Bounds on the spin states of a linear trimer of face-sharing t₂g ions with 13 electrons

The cluster has nine orbitals and 13 electrons, with model parameters in eV:
- ions A, B and C: orbitals a, e and e′ at ε = 0, with a raised by 1; U = 2.5, J = 0.5
Each atom has Σ εᵢnᵢ + U Σ nᵢ↑nᵢ↓, plus Kanamori's (U − 5J/2)nᵢnⱼ − 2J Sᵢ·Sⱼ + J(c†ᵢ↑c†ᵢ↓cⱼ↓cⱼ↑ + h.c.) for each pair of its orbitals. The hopping −t Σσ (c†ᵢσ cⱼσ + h.c.) has t = 1 for A(a)–B(a) and B(a)–C(a); t = −0.25 for A(e)–B(e), A(e′)–B(e′), B(e)–C(e) and B(e′)–C(e′).

E(S) is this finite model's lowest energy with total spin S, measured from 35 eV, the rounded minimum without hopping. Which spin is lowest, and how much of the Hilbert space does a proof need?

Bounds are rounded outwards (lower ones down, upper ones up). Unless stated otherwise, differences and percentages come from the printed numbers.

Write n(s) for an atom with n electrons and spin s. The atomic multiplets used below are
- A, B and C: 3(3/2) at 4; 3(1/2) at 4.882; 4(1) at 9.5 and 10.5; 4(0) at 9.814 and 10.5; 5(1/2) at 16 and 17

Sort the states of spin S into classes by the multiplet on each atom, merging classes that differ by a symmetry of the bond pattern. If a state's parts have lengths xₖ, then ⟨H⟩ ≥ Σ fₖxₖ² − 2Σ τₖₗxₖxₗ, where fₖ is class k's atomic energy and τₖₗ, for l < k, is the norm of the hopping between two classes. So this comparison matrix's lowest eigenvalue bounds E(S) from below. H also conserves the parity of the electron count in each of {A(a), B(a), C(a)}, {A(e), B(e), C(e)} and {A(e′), B(e′), C(e′)}, so each parity sector can have its own matrix, and E(S) is at least the least of their bounds. Numerically a lowest state lies in (odd, odd, odd) for S = 1/2 and 3/2 and (even, odd, even) for S = 5/2. There the matrix has 106 classes for S = 1/2, 72 classes for S = 3/2 and 13 classes for S = 5/2, of which the table lists the main ones.

class | A B C | f | τ to earlier rows, S = 1/2 | τ to earlier rows, S = 3/2 | τ to earlier rows, S = 5/2 | x² at the bound, S = 3/2 | true weight
1 | 4(1) 5(1/2) 4(1) | 0 | – | – | no such state | 0.122 | 0.208
2 | 5(1/2) 4(1) 4(1) | 0 | 0.306 to 1 | 0.331 to 1 | no such state | 0.318 | 0.249
3 | 4(1) 5(1/2) 4(0) | 1 | 0.217 to 2 | 0.217 to 2 | no such state | 0.017 | 0.020
4 | 4(1) 5(1/2) 4(1) | 9.5 + 17 + 9.5 − 35 = 1 | no such state | no such state | – | – | –
5 | 4(1) 5(1/2) 4(1) | 10.5 + 16 + 9.5 − 35 = 1 | no such state | no such state | – | – | –
6 | 5(1/2) 4(0) 4(1) | 1 | 0.250 to 1, 0.125 to 3 | 0.280 to 1, 0.125 to 3 | no such state | 0.065 | 0.061
7 | 5(1/2) 4(1) 4(0) | 1 | 0.125 to 3 | 0.250 to 3 | no such state | 0.016 | 0.012
8 | 5(1/2) 4(1) 4(1) | 16 + 10.5 + 9.5 − 35 = 1 | no such state | no such state | 0.433 to 4 | – | –
9 | 5(1/2) 4(1) 4(1) | 17 + 9.5 + 9.5 − 35 = 1 | no such state | no such state | 1.41 to 4, 0.354 to 5 | – | –
10 | 4(1) 5(1/2) 4(0) | 1.314 | 1.18 to 2, 0.684 to 6 | 1.18 to 2, 0.684 to 6 | no such state | 0.093 | 0.089
11 | 5(1/2) 4(0) 4(1) | 1.314 | 1.37 to 1, 0.684 to 3, 0.00810 to 10 | 1.53 to 1, 0.684 to 3, 0.00810 to 10 | no such state | 0.048 | 0.087
12 | 5(1/2) 3(3/2) 5(1/2) | 2 | no such state | no such state | 1.00 to 8, 0.354 to 9 | – | –
13 | 5(1/2) 5(1/2) 3(1/2) | 2.882 | 1.19 to 2, 0.688 to 6, 0.688 to 7 | 0.973 to 2, 0.688 to 6, 0.688 to 7 | no such state | 0.035 | 0.026
14 | 5(1/2) 3(1/2) 5(1/2) | 2.882 | 1.19 to 2, 0.688 to 6, 0.688 to 7, 0.246 to 11 | 0.973 to 2, 0.688 to 6, 0.688 to 7, 0.246 to 11 | no such state | 0.044 | 0.034
the rest | … | … | … | … | … | 0.242 | 0.214

With their entries unrounded, the whole matrices' lowest eigenvalues are at least −2.680, −2.356 and −0.821. Next, keep all states below a cut in f. Alone they give an upper bound. Keeping their coupling to the rest, whose own block is replaced by floors from its comparison matrix, gives a lower bound. For S = 3/2 the cuts keep 36, 381, 882 and 1008 of 1008 states. The last row is a verified diagonalization, and the others took 28 s in all.

method | E(1/2) | E(3/2) | E(5/2)
classes by charge alone | ≥ −3.747 | ≥ −3.605 | ≥ −2.460
classes by multiplet | ≥ −2.769 | ≥ −2.380 | ≥ −0.821
classes by multiplet and parity | ≥ −2.680 | ≥ −2.356 | ≥ −0.821
cut at 1 eV | [−2.680, −0.694] | [−2.356, −0.654] | [−0.821, −0.353]
cut at 3 eV | [−2.308, −1.516] | [−2.331, −1.586] | [−0.782, −0.616]
cut at 6 eV | [−1.884, −1.855] | [−2.009, −1.965] | [−0.782, −0.781]
cut at 10 eV | [−1.883, −1.882] | [−2.009, −2.008] | [−0.782, −0.781]
all states | [−1.8821, −1.8820] | [−2.0082, −2.0081] | [−0.7813, −0.7812]

For S = 3/2 the multiplet bound in the sector shown misses the last row's upper end by 0.3479 eV, or 17% of |E(3/2)|, which measures the gain from hopping. Making the true state's couplings between classes all negative accounts for 13% of the unrounded slack; that part is interference around loops of classes. The ground state is a quartet, and the doublet is 126.0 to 126.2 meV higher. Given its upper bound, the rows down to the cut at 6 eV already exclude the other spins shown. Comparing the bounds by multiplet and parity with each other would wrongly favour S = 1/2.

With every hopping scaled, the bound by multiplet and parity and a numerical eigenvector give these brackets.

factor | E(1/2) | E(3/2) | E(5/2) | width/|E(3/2)|
0.25 | [−0.239, −0.189] | [−0.248, −0.196] | [−0.09969, −0.09968] | 27%
0.5 | [−0.829, −0.617] | [−0.795, −0.655] | [−0.21936, −0.21935] | 21%
1.5 | [−4.841, −3.384] | [−4.225, −3.583] | [−1.838, −1.774] | 18%
2 | [−7.154, −4.987] | [−6.339, −5.237] | [−2.880, −2.792] | 21%